Twelve quantum particles joined as a truncated tetrahedron: bounds from springs

Twelve distinguishable particles of mass 1, except that number 12 has mass 10, move in the three-dimensional continuum at zero total momentum. They are bonded along 1–2, 1–3, 1–10, 2–3, 2–7, 3–4, 4–5, 4–12, 5–6, 5–12, 6–7, 6–8, 7–8, 8–9, 9–10, 9–11, 10–11, 11–12, and H = Σpᵢ²/2mᵢ + Σ_bonds v(r), with ħ = 1. Bound the ground-state energy E for v = √r and v = r³.

Bounds are rounded outwards (lower ones down, upper ones up), and the constants in their formulas in the safe direction. Percentages come from the printed numbers.

If the kinetic energy is at least Σap², with each p conjugate to its bond, then E is at least the sum of the lowest levels e(a) of ap² + v. The naive split divides each particle's 1/2m equally among its bonds. Any springs kr²/2 on the bonds give a split that wastes nothing: if their ground state has ⟨r²⟩ = (3/2)D on a bond, then a = kD²/2 and p = Σₗ⟨rₗ·r⟩pₗ/⟨r²⟩ (optimized Hall–Post). In the tables D, a and e are rounded down in turn, and sums count each bond of a row. For k = 1 the normal modes' z = ω² solve (z − 1)²(z − 3)(z − 4)²(z − 5)²(10z⁴ − 103z³ + 347z² − 413z + 105) = 0, and are 0.344, 1, 1, 1.95, 3, 3.40, 4, 4, 4.60, 5, 5, so Σω = ΣD ≈ 18.18.
bonds | naive a | D | a
1–2, 7–8 | 1/6 + 1/6 = 1/3 | 1.04070 | 0.54152
1–3, 6–8 | 1/6 + 1/6 = 1/3 | 1.04011 | 0.54091
1–10, 8–9 | 1/6 + 1/6 = 1/3 | 1.11324 | 0.61965
2–3, 6–7 | 1/6 + 1/6 = 1/3 | 1.03971 | 0.54049
2–7 | 1/6 + 1/6 = 1/3 | 1.11388 | 0.62036
3–4, 5–6 | 1/6 + 1/6 = 1/3 | 1.09868 | 0.60354
4–5 | 1/6 + 1/6 = 1/3 | 1.04075 | 0.54158
4–12, 5–12 | 1/6 + 1/60 = 11/60 | 0.73310 | 0.26871
9–10 | 1/6 + 1/6 = 1/3 | 1.04075 | 0.54158
9–11, 10–11 | 1/6 + 1/6 = 1/3 | 1.03222 | 0.53273
11–12 | 1/6 + 1/60 = 11/60 | 0.78620 | 0.30905

For v = √r, scaling gives e(a) ≥ 1.83339 a^(1/5). The best springs obey k ∝ 1/D^(3/4), solved by iteration (0.2 s) and rounded.
bond | naive e | e at k = 1 | tuned k | D | a | e
1–2 (×2) | 1.471 | 1.6217 | 0.7 | 1.24592 | 0.54331 | 1.6227
1–3 (×2) | 1.471 | 1.6213 | 0.71 | 1.23762 | 0.54375 | 1.6230
1–10 (×2) | 1.471 | 1.6660 | 0.66 | 1.34929 | 0.60079 | 1.6557
2–3 (×2) | 1.471 | 1.6211 | 0.71 | 1.23853 | 0.54455 | 1.6235
2–7 | 1.471 | 1.6664 | 0.66 | 1.35674 | 0.60744 | 1.6594
3–4 (×2) | 1.471 | 1.6572 | 0.68 | 1.29848 | 0.57325 | 1.6403
4–5 | 1.471 | 1.6217 | 0.74 | 1.16236 | 0.49989 | 1.5959
4–12 (×2) | 1.305 | 1.4096 | 1 | 0.77916 | 0.30354 | 1.4444
9–10 | 1.471 | 1.6217 | 0.71 | 1.23920 | 0.54514 | 1.6238
9–11 (×2) | 1.471 | 1.6164 | 0.72 | 1.20574 | 0.52337 | 1.6107
11–12 | 1.305 | 1.4496 | 0.94 | 0.84868 | 0.33852 | 1.4762
Summing over bonds gives E ≥ 25.980 (naive), 28.7860 (k = 1) and 28.7959 (tuned k). Parabolas α + 0.274 kr²/2 that touch v lie above it, so envelope theory gives Σα + (3/2)Σω ≤ 18.271 + 23.303 × √0.274, and E ≤ 30.469. A Gaussian with variances sD has ⟨H⟩ ≤ 5.8258/s + 23.100 s^(1/4), so E ≤ 28.926 at s = 1.01. Write it as exp(−ρ²/4s). Any function of this hyperradius ρ sees at most −0.70616∇² + 9.6932 √ρ in 33 dimensions, the operator that reproduces those terms, so E ≤ 28.911.
Thus 28.7959 ≤ E ≤ 28.911. Relative to the best upper bound, the three splits fall short by 10%, 0.43% and 0.40%, and the envelope misses by 5.4%. Tuning the springs closes 8% of the gap left at k = 1.

For v = r³, scaling gives e(a) ≥ 3.45056 a^(3/5). The best springs obey k ∝ √D, solved by iteration (0.2 s) and rounded.
bond | naive e | e at k = 1 | tuned k | D | a | e
1–2 (×2) | 1.784 | 2.38813 | 0.97 | 1.05451 | 0.53931 | 2.38227
1–3 (×2) | 1.784 | 2.38651 | 0.97 | 1.05489 | 0.53970 | 2.38331
1–10 (×2) | 1.784 | 2.58927 | 1 | 1.12008 | 0.62728 | 2.60835
2–3 (×2) | 1.784 | 2.38540 | 0.97 | 1.05390 | 0.53869 | 2.38063
2–7 | 1.784 | 2.59105 | 1 | 1.11875 | 0.62580 | 2.60465
3–4 (×2) | 1.784 | 2.54866 | 1 | 1.11156 | 0.61778 | 2.58457
4–5 | 1.784 | 2.38829 | 0.98 | 1.07274 | 0.56387 | 2.44679
4–12 (×2) | 1.246 | 1.56841 | 0.83 | 0.77817 | 0.25130 | 1.50662
9–10 | 1.784 | 2.38829 | 0.97 | 1.05437 | 0.53917 | 2.38190
9–11 (×2) | 1.784 | 2.36479 | 0.97 | 1.05279 | 0.53755 | 2.37761
11–12 | 1.246 | 1.70571 | 0.86 | 0.82957 | 0.29592 | 1.66185
Summing over bonds gives E ≥ 30.498 (naive), 41.53568 (k = 1) and 41.54191 (tuned k). Parabolas α + 2.96 kr²/2 that touch v lie below it, so envelope theory gives Σα + (3/2)Σω ≥ −7.653 + 26.760 × √2.96, and E ≥ 38.386. A Gaussian with variances sD has ⟨H⟩ ≤ 6.6903/s + 120.50 s^(3/2), so E ≤ 41.682 at s = 0.268. Functions of its hyperradius see at most −0.81095∇² + 0.62165 ρ³ in 33 dimensions, so E ≤ 41.663.
Thus 41.54191 ≤ E ≤ 41.663. Relative to the best upper bound, the three splits fall short by 27%, 0.31% and 0.29%, and the envelope misses by 7.9%. Tuning the springs closes 5% of the gap left at k = 1.